Freezing one spin at a time: a lower bound for a 14-site piece of the square lattice in the Hubbard model

The sites, with one orbital each, lie on a square grid:

 1   2   3
 4   5   6   7
     8   9  10  11
        12  13  14

The 19 nearest-neighbour bonds are 1–2–3, 4–5–6–7, 8–9–10–11, 12–13–14, 1–4, 2–5, 3–6, 5–8, 6–9, 7–10, 9–12, 10–13 and 11–14. The Hamiltonian is H = −t Σ hᵢⱼ + U Σ nᵢ↑nᵢ↓, where hᵢⱼ = Σσ (c†ᵢσ cⱼσ + h.c.) hops along a bond. Here t = 1 and U = 1, so energies are in units of t.

We bound E₀, the lowest energy of this finite lattice model with 12 electrons, from below using only 14×14 matrices.

Bounds are rounded outwards (lower ones down, upper ones up), unless marked “about”. Gaps and percentages come from the printed numbers.

The one-electron levels are ±3.001, ±2.359, ±1.483, ±1.123, ±0.769, ±0.581 and ±0.190, so 12 free electrons close a shell below a gap of 0.391. Minimizing the one-body part and the interaction separately gives about −18.63. From above, the best determinant found gives −16.051 and a matrix-product state of bond dimension 200 gives E₀ ≤ −16.268, a correlation energy of 0.217.

Every multiplet has a state with six electrons of each spin. Write H = H↑ + H↓, where H↑ has the up spins' one-body terms and half of the interaction. The down electrons don't move in H↑ (a Falicov–Kimball model), so its minimum is found by freezing them on six sites, raising those by 0.5, and filling the lowest six levels. H↓ has the same minimum. There are 3,003 patterns, in 1,519 symmetry classes, and all were bounded in interval arithmetic in 0.08 s. These are the lowest eight and the highest two. A bond is cut if just one of its ends holds a frozen electron.

frozen on | equivalent patterns | bonds cut | moving electrons there | energy ≥
{2, 4, 6, 9, 11, 13} | 1 | 16 | 1.90 | −8.2525
{2, 4, 6, 8, 11, 13} | 2 | 16 | 1.87 | −8.2505
{2, 4, 7, 8, 11, 13} | 1 | 14 | 1.84 | −8.2479
{2, 4, 6, 7, 11, 13} | 2 | 14 | 1.88 | −8.2466
{2, 4, 5, 9, 11, 13} | 2 | 14 | 1.92 | −8.2418
{2, 4, 5, 6, 11, 13} | 2 | 12 | 1.93 | −8.2395
{2, 4, 5, 7, 11, 13} | 2 | 12 | 1.90 | −8.2348
{2, 4, 6, 7, 9, 11} | 2 | 13 | 1.92 | −8.2337
{3, 5, 7, 8, 10, 12} | 1 | 12 | 2.29 | −8.0647
{1, 3, 4, 11, 12, 14} | 1 | 8 | 2.28 | −8.0643

With {2, 4, 6, 9, 11, 13} frozen, the filled levels are −2.767, −2.144, −1.215, −1, −0.626 and −0.500, and the next is 0.079. Before rounding, the filled levels add up to the table's first energy, so E₀ ≥ 2×(−8.2525) = −16.5050. That closes 90% of the distance from −18.63 to the upper bound and leaves 109% of the correlation energy.

Nothing yet makes the frozen and the moving electrons share one density, as the two spins do at Sᶻ = 0 in any multiplet. Adding Σ wᵢ(nᵢ↑ − nᵢ↓) to H↑ and subtracting it from H↓ leaves H unchanged, and keeps the halves mirror images. A moving electron now pays wᵢ and a frozen one −wᵢ. The table gives mean densities per spin and site for the pattern above, each rounded on its own, and tuned values of w, with w₁ = 0.

equivalent sites | frozen | moving | trial state | w
1, 14 | 0 | 0.55 | 0.44 | 0
2, 13 | 1 | 0.31 | 0.40 | −0.02
3, 12 | 0 | 0.57 | 0.47 | 0.02
4, 11 | 1 | 0.30 | 0.42 | −0.02
5, 10 | 0 | 0.46 | 0.42 | −0.02
6, 9 | 1 | 0.34 | 0.40 | −0.01
7, 8 | 0 | 0.47 | 0.44 | 0

lowest patterns now | bonds cut | filled levels' sum ≥ | Σw over the pattern | energy ≥
{2, 4, 7, 8, 11, 13} | 14 | −8.2801 | −0.08 | −8.2001
{1, 3, 5, 10, 12, 14} | 16 | −8.1994 | 0 | −8.1994
{2, 3, 4, 7, 9, 12} | 11 | −8.2092 | −0.01 | −8.1992
{1, 3, 5, 9, 10, 14} | 16 | −8.2271 | −0.03 | −8.1971
{1, 3, 5, 6, 12, 14} | 12 | −8.1859 | 0.01 | −8.1959
{2, 3, 4, 7, 9, 11} | 13 | −8.2457 | −0.05 | −8.1957

So E₀ ≥ 2×(−8.2001) = −16.4002, and the gap shrinks by 44%, to 61% of the correlation energy. For other U and electron numbers N the same steps give:

U | N | a lowest pattern at w = 0 | bonds cut | E₀ ≥ | with tuned w | E₀ ≤ (determinant)
−4 | 12 | {1, 3, 5, 10, 12, 14} | 16 | −34.124 | −34.086 | −31.383
0.5 | 12 | {2, 4, 6, 9, 11, 13} | 16 | −17.511 | −17.446 | −17.342
2 | 12 | {2, 4, 7, 8, 11, 13} | 14 | −14.882 | −14.739 | −13.485
4 | 12 | {1, 4, 8, 11, 12, 13} | 9 | −12.705 | −12.429 | −9.746
8 | 12 | {1, 4, 7, 8, 11, 14} | 8 | −10.812 | −10.200 | −6.672
16 | 12 | {1, 4, 7, 8, 11, 14} | 8 | −9.660 | −8.787 | −5.469
1 | 6 | {3, 7, 12} | 6 | −13.436 | −13.107 | −12.968
1 | 8 | {1, 3, 4, 8} | 6 | −15.160 | −14.981 | −14.765
1 | 10 | {1, 4, 7, 8, 14} | 8 | −16.149 | −16.000 | −15.650
1 | 14 | {1, 3, 5, 7, 9, 11, 13} | 19 | −16.089 | −16.089 | −15.513
1 | 16 | {1, 3, 5, 7, 8, 10, 12, 14} | 16 | −14.505 | −14.401 | −14.051
1 | 18 | {2, 3, 4, 5, 6, 9, 10, 12, 13} | 8 | −12.149 | −12.000 | −11.650